Choosing moments to bound the energy of a C₁₂H₁₀ non-Kekulé diradical with one square and one hexagon in the Pariser–Parr–Pople model

The molecule is C₁₂H₁₀, with the SMILES [CH2]C(=C)c1ccc2c(c1)C=C2[CH2]. Its 12 carbons, numbered in that order, have one π orbital each, and the 13 bonds are 1–2–3, 4–5–6–7–8–9, 10–11–12, 2–4, 4–9, 7–11 and 8–10. The Hamiltonian is H = −t Σ hᵢⱼ + U Σ nᵢ↑nᵢ↓ + Σ Vᵢⱼ(nᵢ − 1)(nⱼ − 1), where hᵢⱼ = Σσ (c†ᵢσ cⱼσ + h.c.) hops along a bond. Here t = 2.4 eV and U = 11.26 eV. The geometry is idealized as flat, with bonds of 1.4 Å, regular rings, radial bonds from the rings and 120° angles in the chains; 1–2–4–5 is trans. The last sum has each pair of atoms once. At r Å apart, Vᵢⱼ is Ohno's form U/√(1 + (Ur/14.4)²) rounded to 0.01 eV, which at the shortest distances gives 7.59 eV at 1.40 Å, 6.11 eV at 1.98 Å and 5.25 eV at 2.425 Å.

E₀ is the lowest energy of this finite lattice model with 12 π electrons. Which of 11 families of constraints raise a lower bound on it most cheaply?

Bounds are rounded outwards (lower ones down, upper ones up), and in the table of candidates, shares between 1.5% and 2% are rounded down. Unless stated otherwise, gaps and percentages come from the printed numbers.

The Hückel levels are ±5.886, ±4.702, ±3.028, ±2.615, ±1.453 and 0 (twice) eV, so 12 free electrons leave an open shell, with two in the two orbitals at 0 eV, at a total of −35.37 eV. With the interaction, the best determinant found, which breaks spin symmetry with |n↑ − n↓| up to 0.69, gives E₀ ≤ −24.130 eV, and a Lanczos vector of spin 0 over 853,776 determinants gives E₀ ≤ −25.537 eV. Their difference, 1.407 eV, serves as the correlation energy.

A ground state makes the matrix ⟨A†B⟩ positive semidefinite for A, B in any list of operators, and has ⟨A†(Σnᵢ − 12)⟩ = 0, so the least ⟨H⟩ under these conditions is a lower bound. The first list has 1, cᵢσ, nᵢ, nᵢ↑nᵢ↓, cᵢ↑cᵢ↓, the spins Sᵢ and their adjoints. Averaging over spin rotations and particle–hole conjugation leaves 312 unknown moments, and the bound is −35.370 eV, which up to rounding is no better than dropping the interaction. No state has the optimal moments found. They make atom 2 empty, single and double with probabilities p₀ = 0.000, p₁ = 1.000 and p₂ = 0.000, for which Cauchy–Schwarz limits √(⟨h₁₂⟩² + ⟨h₂₃⟩² + ⟨h₂₄⟩²) to √(8p₁)(√p₀ + √p₂) = 0.00, yet they have √(1.319² + 1.319² + 0.710²) = 2.00.

At atom 2 the equations of motion are
  [c₂↑, H] = −2.4c₁↑ − 2.4c₃↑ − 2.4c₄↑ + 11.26n₂↓c₂↑ + φc₂↑,
  [n₂↓c₂↑, H] = 11.26n₂↓c₂↑ + φn₂↓c₂↑ − 2.4(n₂↓c₁↑ − S⁻₂c₁↓ + c†₁↓c₂↑c₂↓) − 2.4(n₂↓c₃↑ − S⁻₂c₃↓ + c†₃↓c₂↑c₂↓) − 2.4(n₂↓c₄↑ − S⁻₂c₄↓ + c†₄↓c₂↑c₂↓),
where φ = 7.59(n₁ − 1) + 7.59(n₃ − 1) + 7.59(n₄ − 1) + 5.25(n₅ − 1) + … is the potential of the other atoms.
They suggest some of these 11 candidates, each taken together with adjoints, spin-rotated images and i ↔ j:
- Hubbard operators: nᵢ↓cᵢ↑ on the 12 atoms
- spin-flip hops: c†ᵢ↑cⱼ↓ on the 13 bonds
- singlet pairs: cᵢ↑cⱼ↓ − cᵢ↓cⱼ↑ on the 13 bonds
- spin-dressed electrons: Sᶻᵢcⱼ↑ + S⁻ᵢcⱼ↓ on the 13 bonds
- charge-dressed electrons: nᵢcⱼ↑ on the 13 bonds
- pair-dressed holes: c†ⱼ↓cᵢ↑cᵢ↓ on the 13 bonds
- spin-3/2 operators: S⁺ᵢcⱼ↓ on the 13 bonds
- exchange operators: Sᵢ·Sⱼ on the 13 bonds
- distant spin dressings: Sᶻᵢcₖ↑ + S⁻ᵢcₖ↓ on the 17 pairs i, k two bonds apart
- distant charge dressings: nᵢcₖ↑ on the 17 pairs i, k two bonds apart
- two-site density matrices: ρ ⪰ 0 on the 13 bonds

Each round tries every candidate left. The table gives the share of the remaining gap that it closes, and in brackets the moments that it adds. Of those that close at least 2% and a third of the round's largest share, the best per added moment is kept. A row ends when its family is kept, and too large means over 3500 moments. Nothing tried in round 6 reaches 2%, so we stop there. Figures for sets whose bounds aren't printed use unrounded values.

candidate | round 1 | round 2 | round 3 | round 4 | round 5 | round 6
Hubbard operators | 45% (96) | 38% (83)
spin-flip hops | 1% (156) | 8% (156) | 0.5% (156) | 0% (156) | 0% (156) | 1% (137)
singlet pairs | 24% (78) | 8% (78) | 0% (78) | 0% (78) | 0% (78) | 0% (59)
spin-dressed electrons | 0% (280) | 27% (267) | 22% (397) | 26% (633) | 31% (921)
charge-dressed electrons | 37% (280) | 22% (267) | 45% (397)
pair-dressed holes | 24% (248) | 12% (248) | 3% (378) | 15% (633) | 17% (921) | too large
spin-3/2 operators | 0% (188) | 4% (175) | 0% (175) | 0% (175) | 0% (175) | 1.9% (118)
exchange operators | 0% (208) | 0% (208) | 0% (208) | 0% (208) | 0% (208) | 0% (208)
distant spin dressings | 0% (423) | 5% (423) | 10% (593) | 19% (958) | 19% (1534) | too large
distant charge dressings | 0% (423) | 5% (423) | 30% (593) | 40% (883)
two-site density matrices | 20% (13)

round | added | moments | largest block | seconds for the kept set | E₀ ≥ | gap/correlation energy
1 | two-site density matrices | 325 | 13 | 0.5 | −33.422 | 560%
2 | Hubbard operators | 408 | 24 | 0.6 | −30.429 | 348%
3 | charge-dressed electrons | 805 | 50 | 0.8 | −28.221 | 191%
4 | distant charge dressings | 1688 | 84 | 3.6 | −27.156 | 115%
5 | spin-dressed electrons | 2609 | 110 | 11 | −26.662 | 80%

The spin-dressed electrons work together with the two-site density matrices: they raise the bound by under 0.001 eV in round 1, but by 2.115 eV in round 2. Once the Hubbard operators are in, the gain from pair-dressed holes falls from 0.945 eV to 0.162 eV. Leaving one family out of the final set multiplies its gap by 1.00 (two-site density matrices), 2.1 (Hubbard operators), 2.7 (charge-dressed electrons), 1.76 (distant charge dressings) and 1.44 (spin-dressed electrons).

Here are some uncertified moments of the optima found, beside the trial state's. Spin correlations are left out where the energy needn't fix them yet.

moment | round 1 | round 2 | round 5 | trial state
⟨n₁↑n₁↓⟩ | 0.060 | 0.096 | 0.107 | 0.110
⟨n₂↑n₂↓⟩ | 0.072 | 0.205 | 0.202 | 0.200
⟨n₃↑n₃↓⟩ | 0.059 | 0.099 | 0.107 | 0.110
⟨n₄↑n₄↓⟩ | 0.051 | 0.220 | 0.203 | 0.207
⟨n₅↑n₅↓⟩ | 0.059 | 0.196 | 0.178 | 0.192
⟨h₁₂⟩ | 1.288 | 1.286 | 1.227 | 1.247
⟨h₂₃⟩ | 1.271 | 1.297 | 1.224 | 1.247
⟨h₂₄⟩ | 0.827 | 0.715 | 0.738 | 0.630
⟨h₄₅⟩ | 1.199 | 1.245 | 1.161 | 1.190
⟨h₄₉⟩ | 1.199 | 1.194 | 1.165 | 1.206
⟨S₁·S₂⟩ | – | – | −0.258 | −0.262
⟨S₂·S₃⟩ | – | – | −0.258 | −0.262
⟨S₂·S₄⟩ | – | – | −0.095 | −0.061
⟨S₄·S₅⟩ | – | – | −0.217 | −0.201

The mean occupations per one-electron orbital, each rounded on its own, are:

level | round 1 | round 2 | round 5 | trial state
−5.886 | 1.997 | 1.996 | 1.980 | 1.978
−4.702 | 1.999 | 1.993 | 1.971 | 1.962
−3.028 | 1.997 | 1.982 | 1.945 | 1.932
−2.615 | 1.998 | 1.976 | 1.935 | 1.924
−1.453 | 1.993 | 1.920 | 1.836 | 1.868
0.000 | 1.000 | 1.000 | 1.000 | 1.000
1.453 | 0.007 | 0.080 | 0.164 | 0.132
2.615 | 0.002 | 0.024 | 0.065 | 0.076
3.028 | 0.003 | 0.018 | 0.055 | 0.068
4.702 | 0.001 | 0.007 | 0.029 | 0.038
5.886 | 0.003 | 0.003 | 0.020 | 0.022

With the multipliers checked in interval arithmetic, the families kept give −26.662 ≤ E₀ ≤ −25.537 eV. For the plain Hubbard model on the same graph, in units of t, here is the bracket with the first list and Hubbard operators, and the share of it that one more family closes.

model | Hubbard, U = 1t | Hubbard, U = 2t | Hubbard, U = 4t
E₀ ≤ | −12.162 | −10.025 | −6.961
E₀ ≥ | −12.500 | −10.733 | −8.213
spin-flip hops | 0% | 0% | 0%
singlet pairs | 0% | 0% | 0%
spin-dressed electrons | 59% | 58% | 56%
charge-dressed electrons | 12% | 15% | 16%
pair-dressed holes | 8% | 7% | 6%
spin-3/2 operators | 0% | 0% | 0%
exchange operators | 0% | 0% | 0%
distant spin dressings | 59% | 47% | 33%
distant charge dressings | 20% | 12% | 5%
two-site density matrices | 0% | 0% | 0%